Weighted clusters for the spin-1/2 XXZ model on the ruby lattice with centred triangles, J = (−1, −1, −1), Δ = −4

Spins 1/2 sit on the infinite ruby lattice with centred triangles. Its 2D cell has eight sites (A1 to A6, B1, B2), and A6(0,1) is A6 shifted by (0,1) cells. Each cell's 18 bonds form three symmetry classes:
class 1, J₁ = −1: A1–A2, A1–A5, A2–A5, A3–A4, A3–A6, A4–A6 (making triangles)
class 2, J₂ = −1: A1–A3, A1–A6(0,1), A2–A3(1,0), A2–A4(0,1), A4–A5, A5–A6(1,0) (making hexagons)
class 3, J₃ = −1: A1–B2, A2–B2, A3–B1, A4–B1, A5–B2, A6–B1 (spokes, making three-arm stars)
H = Σ J (SˣᵢSˣⱼ + SʸᵢSʸⱼ + Δ SᶻᵢSᶻⱼ) counts each bond once, with Δ = −4 and ħ = 1. Bound the ground-state energy per site, e.

Bounds are rounded outwards (lower ones down, upper ones up). Gaps and percentages come from the printed numbers.

Let t₁, t₂, t₃ be the means of ⟨SˣSˣ + SʸSʸ⟩ over each class and z₁, z₂, z₃ those of ⟨SᶻSᶻ⟩ over each class. Then e = −0.75 t₁ − 0.75 t₂ − 0.75 t₃ + 3z₁ + 3z₂ + 3z₃. One bond splits by its total Sᶻ, with levels −1.5, −0.5, 1. Term by term, e ≥ −(9/4) × 1.5 = −3.3750.

Any state bounds e from above. These repeat a unit along the given cell vectors, perhaps with commuting or disjoint gates on top, so that interval arithmetic can evaluate them on the infinite lattice.
optimized unit | repeated by | e ≤
24 unentangled spins | (1,0) (1,−3) | −1.0833
24 spins with 54 commuting gates exp(−iθSᶻSᶻ), one a bond, in local axes | (1,0) (1,−3) | −1.1918
one 16-site cluster | (1,0) (1,−2) | −1.3191
one 16-site cluster joined by three 4-site gates | (1,0) (1,−2) | −1.3306

For Anderson's cluster bound, spread one cell's total couplings, −6 for t₁, −6 for t₂, −6 for t₃, 24 for z₁, 24 for z₂ and 24 for z₃, over the matching terms in a cluster, to make an operator W. Averaged over its symmetry copies, ⟨W⟩ = 8e in the ground state, so e ≥ λ/8 for its lowest eigenvalue λ. The weights can be tuned, and other terms added with weights that cancel over equivalent places, since neither changes that average. These are five of 38 clusters tried with tuned weights, each the best trade-off of bound and simplicity in its size range, except IV, picked as a weaker contrast:
I, A1 with three of its five neighbours and three further sites: A1, B2, A2, A5, A3(1,0), A6(1,0), B1(1,0)
II, B1 with its three neighbours and five further sites: B1, A3, A4, A6, A1(0,−1), A2(0,−1), B2(0,−1), A5, A5(−1,0)
III, a square with its eight neighbours: A1, A3, A4, A5, B1, B2, A2, A6, A2(−1,0), A2(0,−1), A6(1,0), A6(0,1)
IV, a class-1 triangle with six of its seven neighbours and three further sites: A1, A2, A5, A3, A4, A3(1,0), A4(0,1), A6(1,0), A6(0,1), B1, B1(1,0), B1(0,1)
V, a triangle with its five neighbours and six further sites: A1, A5, B2, A2, A3, A4, B1, A6, A6(1,0), A6(0,1), A3(1,0), A4(0,1), A2(−1,0), A2(0,−1)

The table has certified lower bounds on e, with the number of free weights in brackets. The gap is from a row's best bound to the best trial state's energy, relative to that energy's magnitude, 1.3306.
cluster | sites | bonds by class | equal weights | tuned weights | added pair terms | added four-site terms | gap | seconds
I | 7 | 4+2+5 | −1.5914 | −1.5190 (8) | −1.5188 (10) | −1.5188 (45) | 14% | 0.5
II | 9 | 4+4+5 | −1.4764 | −1.3783 (10) | −1.3775 (18) | not run | 3.5% | 0.6
III | 12 | 6+6+6 | −1.4869 | −1.3657 (6) | −1.3650 (12) | not run | 2.6% | 2
IV | 12 | 6+6+6 | −1.4774 | −1.4628 (2) | none free | not run | 9.9% | 0.7
V | 14 | 8+8+6 | −1.5007 | −1.3578 (20) | −1.3544 (62) | not run | 1.8% | 58
On V, tuned weights close 84% of the gap from −1.5007 and added pair terms 2.0%. The 9 sites of II beat the 12 of IV by 0.0853.

Number the sites of III from 1 to 12. Each row's terms share its weight evenly.
for | terms | equal weight | mean in a ground state of that W | tuned weight
t₁ | 1–4, 2–3 | −2 | 0.087 | −3.3
t₁ | 1–7, 2–8, 3–8, 4–7 | −4 | 0.124 | −2.7
t₂ | 1–2, 3–4 | −2 | 0.059 | −2.1
t₂ | 1–12, 2–9, 3–10, 4–11 | −4 | 0.149 | −3.9
t₃ | 1–6, 2–5, 3–5, 4–6 | −4 | 0.124 | −6.6
t₃ | 5–8, 6–7 | −2 | 0.472 | 0.6
z₁ | 1–4, 2–3 | 8 | −0.200 | 9.6
z₁ | 1–7, 2–8, 3–8, 4–7 | 16 | −0.013 | 14.4
z₂ | 1–2, 3–4 | 8 | −0.200 | 17.3
z₂ | 1–12, 2–9, 3–10, 4–11 | 16 | −0.230 | 6.7
z₃ | 1–6, 2–5, 3–5, 4–6 | 16 | −0.013 | 17.1
z₃ | 5–8, 6–7 | 8 | −0.222 | 6.9
Equal weights let z₃ be −0.222 on 5–8 but −0.013 on the equivalent 1–6. Tuning gives these two terms the weights 3.5 and 4.3, and both means become −0.081 in a mixture of the tuned W's lowest states. For total Sᶻ = 0, 1, 2, 3, 4, W's lowest levels are −10.9276, −10.5422, −10.0600, −8.5559, −5.9452, and no other sector goes below the least of them. With these rounded weights, interval Cholesky factorization proves W ≥ −10.9276, so e ≥ −1.3660. The table's −1.3657 comes from a separate certificate, with the weights tuned to seven decimals.

That optimum still tells apart operators that the lattice makes equivalent. Added terms equalize the set below, the best of up to four tried, using one of the six further free weights.
added terms | mean beforehand | weight
Sᶻ₁Sᶻ₅, Sᶻ₂Sᶻ₆, Sᶻ₃Sᶻ₆, Sᶻ₄Sᶻ₅ | 0.055 | 1.32
Sᶻ₅Sᶻ₉, Sᶻ₅Sᶻ₁₀, Sᶻ₆Sᶻ₁₁, Sᶻ₆Sᶻ₁₂ | 0.051 | −1.32
The twelve earlier weights are now −3.34, −2.66, −1.94, −4.06, −6.58, 0.58, 9.55, 14.45, 18.04, 5.96, 17.08, 6.92. With this rounding, W ≥ −10.9231, so e ≥ −1.3654, a gain of 0.0006. The table's −1.3650 comes from a separate certificate, with all twelve free weights tuned to seven decimals.

The best lower bound is the table's entry for V with added pair terms, whose certificate isn't printed. So −1.3544 ≤ e ≤ −1.3306, which is 0.2473 to 0.2711 below the unentangled state's −1.0833. Diagonalizing 16 sites with periods (1,0) (1,−2) gives an uncertified −1.3351.
uncertified mean | optimum of cluster V | best trial state | difference × coefficient in e
t₁ | 0.0938 | 0.0635 | 0.0227
t₂ | 0.0858 | 0.0603 | 0.0191
t₃ | 0.1621 | 0.1082 | 0.0404
z₁ | −0.0788 | −0.0808 | −0.0060
z₂ | −0.2064 | −0.2227 | −0.0489
z₃ | −0.0809 | −0.0821 | −0.0036
The last column adds up to 0.0237, which differs from cluster V's gap of 0.0238 owing to rounding.

Retuning cluster III, without added terms, at other values of Δ gives these bounds, beside some of its uncertified means:
Δ | e ≥ | z₁ | z₂ | z₃
−7 | −2.2411 | −0.08 | −0.24 | −0.08
−6 | −1.9405 | −0.08 | −0.23 | −0.08
−5 | −1.6465 | −0.08 | −0.22 | −0.08
−3 | −1.1128 | −0.07 | −0.16 | −0.08
−2 | −0.9078 | −0.06 | −0.10 | −0.07
0 | −0.6396 | −0.04 | −0.04 | −0.05
Used as a trial state at another Δ, the original ground state has energy e + (−0.75 z₁ − 0.75 z₂ − 0.75 z₃)(Δ + 4), which can't be below that row's bound. Since e ≤ −1.3306, Δ = −3 gives 0.75 z₁ + 0.75 z₂ + 0.75 z₃ ≤ (−1.1128 + 1.3306)/(−1) ≤ −0.217 and Δ = −7 gives 0.75 z₁ + 0.75 z₂ + 0.75 z₃ ≥ (−2.2411 + 1.3306)/3 ≥ −0.304.